Which solvable potential comes closest to a Coulomb potential with a Gaussian core?

In the continuum in three dimensions, H = −½∇² + V(r) in atomic units, with V(r) = −1/r + 0.5e^(−0.25r²). With n radial nodes, bound the levels (n = 0, ℓ = 0), (n = 0, ℓ = 1), (n = 1, ℓ = 1) and (n = 2, ℓ = 0) by pointwise comparison with solvable potentials. Errors, in brackets, are relative to the binding energy.

Bounds are rounded outwards (lower ones down, upper ones up). Errors and the gap come from the printed numbers.

Let U be V plus the centrifugal term. If U − W ≥ c everywhere, min–max puts each level above c plus W's level, and U − W ≤ c puts it below. Each c is proved in interval arithmetic, for rounded parameters. Only some of the forms tried are listed. On each side the last is the best, leaving aside any that barely improves on a simpler one. Errors are measured from the middle of the node count's interval.

For n = 0, ℓ = 0, U = −1/r + 0.5e^(−0.25r²), and a validated node count gives −0.2500 < E < −0.2499.
- The Kratzer form, W = ½[s(s − 1)/r² − b/r], has the level ½[−b²/(2n + 2s)²]. With s = 0.84 and b = 1.22: W = −0.0672/r² − 0.61/r and U − W ≥ −0.0845, tightest at r ≈ 0.35 and 3.8. Adding ½[−(1.22/1.68)²] ≈ −0.2637 gives E ≥ −0.349 (40%).
- The Eckart form, W = ½[s(s − 1)α²/sinh²(αr) − bα coth(αr)], has the level ½[−b²/(2n + 2s)² − α²(n + s)²] if b > 2α(n + s)². With α = 0.93, s = 1 and b = 2.07: W = −0.96255 coth(0.93r) and U − W ≥ 0.6855, tightest at r ≈ 0.43 and 2.6. Adding ½[−(2.07/2)² − 0.93²] ≈ −0.9681 gives E ≥ −0.283 (13%).
- Coulomb, with s = 1 and b = 1.15: W = −0.575/r and U − W ≤ 0.0028, tightest at r ≈ 1.4 and ∞. Adding ½[−(1.15/2)²] ≈ −0.1653 gives E ≤ −0.162 (35%).
- The oscillator form, W = ½[s(s − 1)/r² + b²r²], has the level ½[b(4n + 2s + 1)]. With s = 1 and b = 0.105: W = 0.0055125r² and U − W ≤ −0.329, tightest at r ≈ 4.0. Adding ½[0.105·3] ≈ 0.1575 gives E ≤ −0.171 (32%).
- The trigonometric Rosen–Morse form, W = ½[s(s − 1)α²/sin²(αr) − bα cot(αr)], has the level ½[−b²/(2n + 2s)² + α²(n + s)²] inside a wall at π/α. With α = 0.28, s = 1 and b = 0.62: W = −0.0868 cot(0.28r) and U − W ≤ −0.1756, tightest at r ≈ 1.8 and 6.3. Adding ½[0.28² − (0.62/2)²] ≈ −0.0089 gives E ≤ −0.184 (26%).
- From above, the search found no gain from moving s away from 1 in the Coulomb and oscillator forms.
The gap is 40%. This is how far the two best curves lie from U:
r | 0.4 | 1 | 2.2 | 4 | 6.2
probability inside r | 2% | 15% | 50% | 85% | 98%
Eckart, below | 0.001 | 0.021 | 0.004 | 0.037 | 0.116
trigonometric Rosen–Morse, above | 1.072 | 0.133 | 0.007 | 0.023 | 0.0001

For n = 0, ℓ = 1, U = −1/r + 0.5e^(−0.25r²) + 1/r², and a validated node count gives −0.10456 < E < −0.10455.
- Kratzer, with s = 1.99 and b = 1.74: W = 0.98505/r² − 0.87/r and U − W ≥ −0.0251, tightest at r ≈ 4.6. Adding ½[−(1.74/3.98)²] ≈ −0.0956 gives E ≥ −0.121 (16%).
- The Morse form, W = ½[α²b²(e^(−2α(r − s)) − 2e^(−α(r − s)))], has the level ½[−α²(b − n − ½)²] if b > n + ½, on the whole line, which only lowers it. With α = 0.44, s = 3.64 and b = 1.01: W = 0.09874568[e^(−0.88(r − 3.64)) − 2e^(−0.44(r − 3.64))] and U − W ≥ −0.08273, tightest at r ≈ 3.5 and 7.5. Adding ½[−(0.44·0.51)²] ≈ −0.02518 gives E ≥ −0.1080 (3.3%).
- Oscillator, with s = 2 and b = 0.0634: W = 1/r² + 0.00200978r² and U − W ≤ −0.2384, tightest at r ≈ 6.3. Adding ½[0.0634·5] ≈ 0.1585 gives E ≤ −0.079 (24%).
- Kratzer, with s = 2.87 and b = 3.01: W = 2.68345/r² − 1.505/r and U − W ≤ 0.03789, tightest at r ≈ 2.5 and 6.7. Adding ½[−(3.01/5.74)²] ≈ −0.13749 gives E ≤ −0.0996 (4.7%).

For n = 1, ℓ = 1, U = −1/r + 0.5e^(−0.25r²) + 1/r², and a validated node count gives −0.04902 < E < −0.04901.
- Coulomb, with s = 2 and b = 2: W = 1/r² − 1/r and U − W ≥ 0, tightest at r = ∞. Adding ½[−(2/6)²] ≈ −0.05556 gives E ≥ −0.0556 (13%).
- Morse, with α = 0.28, s = 4.11 and b = 1.88: W = 0.13854848[e^(−0.56(r − 4.11)) − 2e^(−0.28(r − 4.11))] and U − W ≥ −0.04954, tightest at r ≈ 3.1 and 14. Adding ½[−(0.28·0.38)²] ≈ −0.0056605 gives E ≥ −0.0553 (13%).
- The Pöschl–Teller form, W = ½[α²s(s − 1)/sinh²(αr) − α²b(b + 1) sech²(αr)], has the level ½[−α²(b − s − 2n)²] if b > s + 2n. With α = 0.13, s = 1.72 and b = 4.66: W = 0.01046448/sinh²(0.13r) − 0.22287382 sech²(0.13r) and U − W ≥ −0.04583, tightest at r ≈ 3.4 and 16. Adding ½[−(0.13·0.94)²] ≈ −0.00747 gives E ≥ −0.0533 (8.7%).
- Oscillator, with s = 2 and b = 0.0111: W = 1/r² + 0.000061605r² and U − W ≤ −0.07464, tightest at r ≈ 20. Adding ½[0.0111·9] ≈ 0.04995 gives E ≤ −0.0246 (50%).
- Pöschl–Teller, with α = 0.053, s = 2 and b = 8.64: W = 0.002809/sinh²(0.053r) − 0.1169802432 sech²(0.053r) and U − W ≤ 0.00003, tightest at r ≈ 15 and ∞. Adding ½[−(0.053·4.64)²] ≈ −0.03024 gives E ≤ −0.0302 (38%).
- Kratzer, with s = 2.57 and b = 2.29: W = 2.01745/r² − 1.145/r and U − W ≤ 0.00517, tightest at r ≈ 14. Adding ½[−(2.29/7.14)²] ≈ −0.05143 gives E ≤ −0.0462 (5.7%).

For n = 2, ℓ = 0, U = −1/r + 0.5e^(−0.25r²), and a validated node count gives −0.04697 < E < −0.04696.
- Coulomb, with s = 1 and b = 2: W = −1/r and U − W ≥ 0, tightest at r = ∞. Adding ½[−(2/6)²] ≈ −0.05556 gives E ≥ −0.0556 (18%).
- Coulomb, with s = 1 and b = 1.14: W = −0.57/r and U − W ≤ 0, tightest at r ≈ 1.4 and ∞. Adding ½[−(1.14/6)²] ≈ −0.01805 gives E ≤ −0.0180 (62%).
- Pöschl–Teller, with α = 0.037, s = 1 and b = 10.5: W = −0.082653375 sech²(0.037r) and U − W ≤ 0.00001, tightest at r ≈ 21 and ∞. Adding ½[−(0.037·5.5)²] ≈ −0.020706 gives E ≤ −0.0206 (56%).
- Kratzer, with s = 1.94 and b = 2.18: W = 0.9118/r² − 1.09/r and U − W ≤ 0.00223, tightest at r ≈ 2.1 and 20. Adding ½[−(2.18/7.88)²] ≈ −0.03827 gives E ≤ −0.0360 (23%).

By these comparisons, the step from (n = 1, ℓ = 1) up to (n = 2, ℓ = 0) is between −0.010 and 0.018, which leaves their order open.